Sharing the kinetic energy among the terms of the potential 0.25 ln r + r³

In the continuum in three dimensions, H = −∇² + V(r) (ħ = 1, mass ½), with V(r) = 0.25 ln r + r³. Bound the lowest level E for ℓ = 0, ℓ = 2 and ℓ = 4 by splitting H into two one-term problems. Errors, in brackets, are relative to the kinetic energy.

Bounds are rounded outwards (lower ones down, upper ones up), and the scaled levels ε are rounded down. Errors come from the printed numbers.

Give each term a share x of T = −∇². The lowest level of a sum is at least the sum of the lowest levels, which by scaling are 0.25[ε − ½ ln(0.25/x)] for 0.25 ln r and x^(3/5) ε for r³. Each ε is the level for coefficients of unit size. It depends on λ, where the centrifugal term is (λ² − ¼)/r². Validated node counts bound ε from below. The best shares make ⟨T⟩ equal in the pieces' own ground states. Next, λ²/r² can have its own shares y, so that a piece's kinetic part is proportional to x(−d²/dr² − 1/(4r²)) + yλ²/r², and its own λ is λ√(y/x). The best y make the pieces agree on ⟨1/r²⟩ too. Moments are uncertified, as is a piece's slack, which is its energy in the true state minus its lowest level. Errors are measured from the middle of the true level's interval.

For ℓ = 0, λ = 0.5, and the true level has 3.416462 < E < 3.416463, ⟨T⟩ ≈ 2.12 and ⟨1/r²⟩ ≈ 2.71. With ε = 1.04433 and 3.45056, equal shares give 0.348 + 2.277, or E ≥ 2.62 (38%), and ⟨T⟩ ≈ 0.250 and 2.73. Shares 0.0589 and 0.9411 give 0.08038 + 3.32714, or E ≥ 3.4075 (0.42%), with ⟨T⟩ ≈ 2.12 and 2.12, and ⟨1/r²⟩ ≈ 3.45 and 2.67. With both kinds of share:
term | x | y | own λ | ε | level | ⟨1/r²⟩ | share of slack
0.25 ln r | 0.043 | 0.0922 | 0.73215 | 1.21744 | 0.08433 | 2.72 | 96%
r³ | 0.957 | 0.9078 | 0.48698 | 3.41662 | 3.32770 | 2.72 | 4%
This sums to E ≥ 3.4120 (0.21%), so y removes 50% of the error. The radial function exp(−½(r/b)²) has ⟨H⟩ ≈ 1.5/b² + 0.00456125 + 0.25 ln b + 2.25676b³. At b = 0.84 that is 2.12585 − 0.03903 + 1.33759, so E ≤ 3.4245 (0.38%). The radial function exp(−½(r/b)^2.2) has ⟨H⟩ ≈ 1.75162974/b² − 0.01128854 + 0.25 ln b + 1.77430966b³. At b = 0.909 that is 2.11989594 − 0.03514109 + 1.33266523, so E ≤ 3.41743 (0.046%).

For ℓ = 2, λ = 2.5, and the true level has 9.231916 < E < 9.231917, ⟨T⟩ ≈ 5.54 and ⟨1/r²⟩ ≈ 0.616. With ε = 2.0133 and 9.14901, equal shares give 0.590 + 6.036, or E ≥ 6.62 (47%), and ⟨T⟩ ≈ 0.250 and 7.24. Shares 0.0226 and 0.9774 give 0.20289 + 9.02438, or E ≥ 9.2272 (0.085%), with ⟨T⟩ ≈ 5.53 and 5.54, and ⟨1/r²⟩ ≈ 0.688 and 0.615. With both kinds of share:
term | x | y | own λ | ε | level | ⟨1/r²⟩
0.25 ln r | 0.012 | 0.0273 | 3.7708 | 2.34642 | 0.207036 | 0.616
r³ | 0.988 | 0.9727 | 2.4806 | 9.08983 | 9.024225 | 0.616
This sums to E ≥ 9.23126 (0.012%), so y removes 86% of the error. The radial function r² exp(−½(r/b)^2.2) has ⟨H⟩ ≈ 4.3403164/b² + 0.112745 + 0.25 ln b + 5.206034b³. At b = 0.885 that is 5.541596 + 0.082203 + 3.608584, so E ≤ 9.23239 (0.0085%).

For ℓ = 4, λ = 4.5, and the true level has 15.672220 < E < 15.672221, ⟨T⟩ ≈ 9.37 and ⟨1/r²⟩ ≈ 0.372. With ε = 2.49711 and 15.5358, equal shares give 0.711 + 10.250, or E ≥ 10.96 (50%), and ⟨T⟩ ≈ 0.250 and 12.3. Shares 0.0133 and 0.9867 give 0.25757 + 15.41149, or E ≥ 15.6690 (0.034%), with ⟨T⟩ ≈ 9.40 and 9.37, and ⟨1/r²⟩ ≈ 0.401 and 0.371. With both kinds of share:
term | x | y | own λ | ε | level | ⟨1/r²⟩
0.25 ln r | 0.0063 | 0.0151 | 6.9668 | 2.88463 | 0.261044 | 0.371
r³ | 0.9937 | 0.9849 | 4.4800 | 15.4694 | 15.410852 | 0.372
This sums to E ≥ 15.67189 (0.0035%), so y removes 90% of the error. The radial function r⁴ exp(−½(r/b)^2.2) has ⟨H⟩ ≈ 7.070315/b² + 0.17115 + 0.25 ln b + 9.408167b³. At b = 0.869 that is 9.362659 + 0.136047 + 6.173968, so E ≤ 15.67268 (0.0049%).